Is there a gap in a four-state chain with the moves 21 ↔ 30 and 23 ↔ 32?

Each site of an infinite chain has the states |0⟩, |1⟩, |2⟩, |3⟩, and H = Σhᵢ, where hᵢ acts on 2 consecutive sites as P₁ + 2P₂ + P₃, with orthogonal projectors on
P₁: |21⟩ − 2|30⟩
P₂: 2|23⟩ − 3|32⟩
P₃: the span of |10⟩, |12⟩
Bound Δ, the infimum of the positive spectrum over all finite defects and domain walls between zero-energy states.

All bounds are rounded outwards (lower ones down, upper ones up). The percentage width comes from the printed bounds, as does the percentage after “at least”, which is rounded down.

The moves conserve the counts N(1) − N(2) and N(1) + N(3). Up to period 3, the repeating patterns on which no term acts are 0, 1, 2, 3, 02, 13, 002, 022, 113 and 133.

Upper bounds. H maps a finite defect in such patterns only to other shapes and positions of it, and any positive level among these is at least Δ (z is the Bloch phase per step, tried at ±1). A search of hundreds of defects for low levels gave these examples:
- …111 000… cannot move. On it H = 1.
- …000 3 000… and …000 21 000… form a closed class, which stays in place. On it 5H = [[4,−2], [−2,6]]. Here the lowest level is (5 − √5)/5 ≤ 0.5528.
- …222 3 222… only hops, in steps of 1. On it 13H = 26 − 12z − 12z⁻¹. At z = 1 this is 2/13.

On 3 sites, h₁+h₂ splits the strings on which it acts into connected classes:
010 (and 11 more with this spectrum): 1
021 030 (and 2 more with this spectrum): [[1,−2], [−2,4]]/5, eigenvalues 0, 1
023 032: [[8,−12], [−12,18]]/13, eigenvalues 0, 2
121 130 (and 2 more with this spectrum): [[6,−2], [−2,4]]/5, characteristic polynomial 5x² − 10x + 4, eigenvalues (5 − √5)/5, (5 + √5)/5
123 132: [[21,−12], [−12,18]]/13, characteristic polynomial 13x² − 39x + 18, eigenvalues (39 − 3√65)/26, (39 + 3√65)/26
221 230 320: [[13,−26,0], [−26,92,−60], [0,−60,90]]/65, characteristic polynomial x(65x² − 195x + 98), eigenvalues 0, 0.638, 2.36
223 232 322 (and 1 more with this spectrum): [[8,−12,0], [−12,26,−12], [0,−12,18]]/13, eigenvalues 0, 14/13, 38/13
231 321 330: [[40,−60,0], [−60,103,−26], [0,−26,52]]/65, characteristic polynomial x(65x² − 195x + 112), eigenvalues 0, 0.774, 2.23

A short certificate, checked exactly, is M = 0.7{h₁,h₂} + 0.3{h₂,h₃} + {h₁,h₃} + ΣᵢΣ_P aᵢ(P) g(P) Pᵢ ≥ 0, where h = Σg(P) P:
projector | g | a₁, a₂, a₃ | g − Σa
P₁ | 1 | 0.29, 0.53, 0.13 | 0.05
P₂ | 2 | 0.65, 1, 0.3 | 0.05
P₃ | 1 | 0.41, 0.41, 0.13 | 0.05
The anticommutators have total weight 1 at each distance up to 2, as in H², and farther terms commute and have products ≥ 0. So the translates of M add up to at most H² − 0.05H, and Δ ≥ 0.05.

Lower bounds. Let εₘ be the least nonzero level of m consecutive terms with open ends. Terms more than 1 apart commute, so their products are ≥ 0, and ‖h‖ ≤ 2. Squaring the block and adding its translates, as Knabe did, then gives Δ ≥ (mεₘ − 2)/(m − 1), which no length below makes positive. More flexibly, a semidefinite program makes Σᵢⱼhᵢhⱼ/(m − |i − j|) − γΣhᵢ/m + Y⊗1 − 1⊗Y ≥ 0 on the block, where Y acts on the excited states of m − 1 terms, within each class of strings that they connect. Over all translates Y cancels and only distant products are missing, so H² ≥ γH and Δ ≥ γ.
m | largest matrix | εₘ ≥ | in the class of | unknowns in Y | γ | seconds
2 | 3 | 0.5527 | 121 | 4 | none | 0.03
3 | 6 | 0.3762 | 2210 | 40 | 0.128 | 0.4
4 | 10 | 0.3019 | 22210 | 274 | 0.137 | 2
5 | 20 | 0.2563 | 222123 | 1612 | 0.140 | 10

What mattered at m = 5. Each version of that inequality is limited by a worst block state (uncertified), whose products at distance 0, 1, … add up to about the best γ, in units of its energy. With Y = 0 it has 22, 27, 27, 18, 6% of its energy on successive terms, whereas Y forces equal shares.
version | % of its energy in the leading parts of h | products by distance | γ
Y = 0 | P₂: 78, P₃: 22 | 1.776, −1.846, ≈0, ≈0, ≈0 | none
no products beyond distance 1 | P₂: 59, P₃: 24, P₁: 17 | 1.587, −1.486 | 0.101
full | P₂: 67, P₃: 18, P₁: 15 | 1.672, −1.543, 0.009, 0.002, 0.001 | 0.140

So 0.140 ≤ Δ ≤ 2/13, a width of 9.0% of the upper bound. The level ε₅ exceeds Δ by at least 66%.